Quantum Max Cut on a graph with 7 vertices and 11 edges

On 7 qubits, hᵢⱼ = (1 − SWAPᵢⱼ)/2 projects on a singlet. Bound the top eigenvalue λ of Σ hᵢⱼ over the 11 edges 1–2, 1–5, 2–3, 2–6, 3–4, 3–6, 4–5, 4–6, 5–6, 5–7, 6–7.

Bounds are rounded outwards (lower ones down, upper ones up). Percentages come from the printed bounds, and the share of λ that the matching achieves is rounded down.

Any state's score bounds λ from below. A maximum cut, {1,4,6,7} | {2,3,5}, misses 2–3, 4–6, 6–7, and scores 8/2 as a product state. Singlets on the matching 2–6, 3–4, 5–7 leave 1/4 on the other edges, and score 3 + 8/4 = 5.

From above, a star of d edges has Σh ≤ (d+1)/2, so the positive parts of 2⟨h⟩ − 1 form a fractional matching. Its dual, yᵢ + yⱼ ≥ 1 with y = 1/2 on every vertex, gives λ ≤ (11 + 3.5)/2 = 7.25.

Squares of Hermitian operators are nonnegative, and expand by h² = h and {hᵢⱼ, hᵢₖ} = (hᵢⱼ + hᵢₖ − hⱼₖ)/2.
  (3 − 2(h₁₂ + h₁₅))² = 9 − 6(h₁₂ + h₁₅) − 2h₂₅, weight 25
  (2 − (h₁₂ + h₂₃ + h₂₆))² = 4 − 2(h₁₂ + h₂₃ + h₂₆) − 0.5(h₁₃ + h₁₆ + h₃₆), weight 55
  (5 − 3(h₂₃ + h₃₄ + h₃₆))² = 25 − 12(h₂₃ + h₃₄ + h₃₆) − 4.5(h₂₄ + h₂₆ + h₄₆), weight 3
  (9 − 5(h₃₄ + h₄₆) − 4h₄₅)² = 81 − 42.5(h₃₄ + h₄₆) − 36h₄₅ − 10(h₃₅ + h₅₆) − 12.5h₃₆, weight 5
  (9 − 6h₁₅ − 4h₄₅ − 2h₅₇)² = 81 − 54h₁₅ − 40h₄₅ − 22h₅₇ − 12h₁₄ − 6h₁₇ − 4h₄₇, weight 2
  (2 − (h₂₆ + h₃₆ + h₄₆ + h₆₇))² = 4 − 1.5(h₂₆ + h₃₆ + h₄₆ + h₆₇) − 0.5(h₂₃ + h₂₄ + h₂₇ + h₃₄ + h₃₇ + h₄₇), weight 23
  (3 − 2(h₂₃ + h₂₆ + h₃₆))² = 9 − 6(h₂₃ + h₂₆ + h₃₆), weight 17
  (3 − 2(h₅₆ + h₅₇ + h₆₇))² = 9 − 6(h₅₆ + h₅₇ + h₆₇), weight 36
The weighted sum is ≥ 0, with constant 25×9 + 55×4 + 3×25 + 5×81 + 2×81 + 23×4 + 17×9 + 36×9 = 1656. Dropping non-edges, each coefficient of −h should reach 260:
  1–2: 25×6 + 55×2 = 260
  1–5: 25×6 + 2×54 = 258, short by 2
  2–3: 55×2 + 3×12 + 23×0.5 + 17×6 = 259.5, short by 0.5
  2–6: 55×2 + 3×4.5 + 23×1.5 + 17×6 = 260
  3–4: 3×12 + 5×42.5 + 23×0.5 = 260
  3–6: 55×0.5 + 3×12 + 5×12.5 + 23×1.5 + 17×6 = 262.5
  4–5: 5×36 + 2×40 = 260
  4–6: 3×4.5 + 5×42.5 + 23×1.5 = 260.5
  5–6: 5×10 + 36×6 = 266
  5–7: 2×22 + 36×6 = 260
  6–7: 23×1.5 + 36×6 = 250.5, short by 9.5
Since h ≤ 1, λ ≤ (1656 + 12)/260 < 6.4154.

Diagonalization certifies 5.76283 ≤ λ ≤ 5.76284. Measured from the lower end, the stars are 26% off and these squares 11%. At level k of a hierarchy, a semidefinite program finds the best sum of squares of degree-k polynomials in Paulis or swaps:
  Pauli level 1 (21 moments): λ ≤ 7.4721, 30% off
  swap level 1 (126 moments): λ ≤ 5.9358, 3.0% off
  Pauli level 2 (126 moments): λ ≤ 5.8218, 1.0% off
  swap level 2 (231 moments, 1 s): λ ≤ 5.76284, <0.001% off

Uncertified ⟨h⟩ at swap level 1 (in brackets, the top eigenstate): 0.66 (0.46) on 1–2, 0.66 (0.77) on 1–5, 0.54 (0.66) on 2–3, 0.61 (0.71) on 2–6, 0.74 (0.79) on 3–4, 0.27 (0.05) on 3–6, 0.55 (0.36) on 4–5, 0.44 (0.58) on 4–6, 0.30 (0.39) on 5–6, 0.57 (0.56) on 5–7, 0.61 (0.44) on 6–7. The relaxation puts 7.684 on the 21 pairs within {1…7}, where a total spin ≥ 1/2 allows (7 − 1)(7 + 3)/8 = 7.5. That constraint alone gives 5.8760, closing 35% of the gap. Summed before rounding, the relaxation puts 3.158 on 1–2, 1–5, 2–3, 3–4, 4–5, whose top eigenvalue is ≈ 3.118. That constraint alone gives 5.9326, closing 2% of the gap.

Total spin 7/2 scores 0. For each lower total spin S, the top eigenvalue, and its bound from swap level 1 with ⟨hS²⟩ = S(S+1)⟨h⟩ imposed:
  S = 5/2, irrep [6,1], dimension 7 − 1 = 6: x/2 ≈ 3.088, where x⁴ − 16x³ + 90x² − 208x + 166 = 0; bound 3.088
  S = 3/2, irrep [5,2], dimension 21 − 7 = 14: 4.835; bound 4.879
  S = 1/2, irrep [4,3], dimension 35 − 21 = 14: 5.763; bound 5.859
Only S = 1/2 has a bound reaching λ.

By the printed squares alone, the matching achieves 5/6.4154 ≥ 77.9% of λ.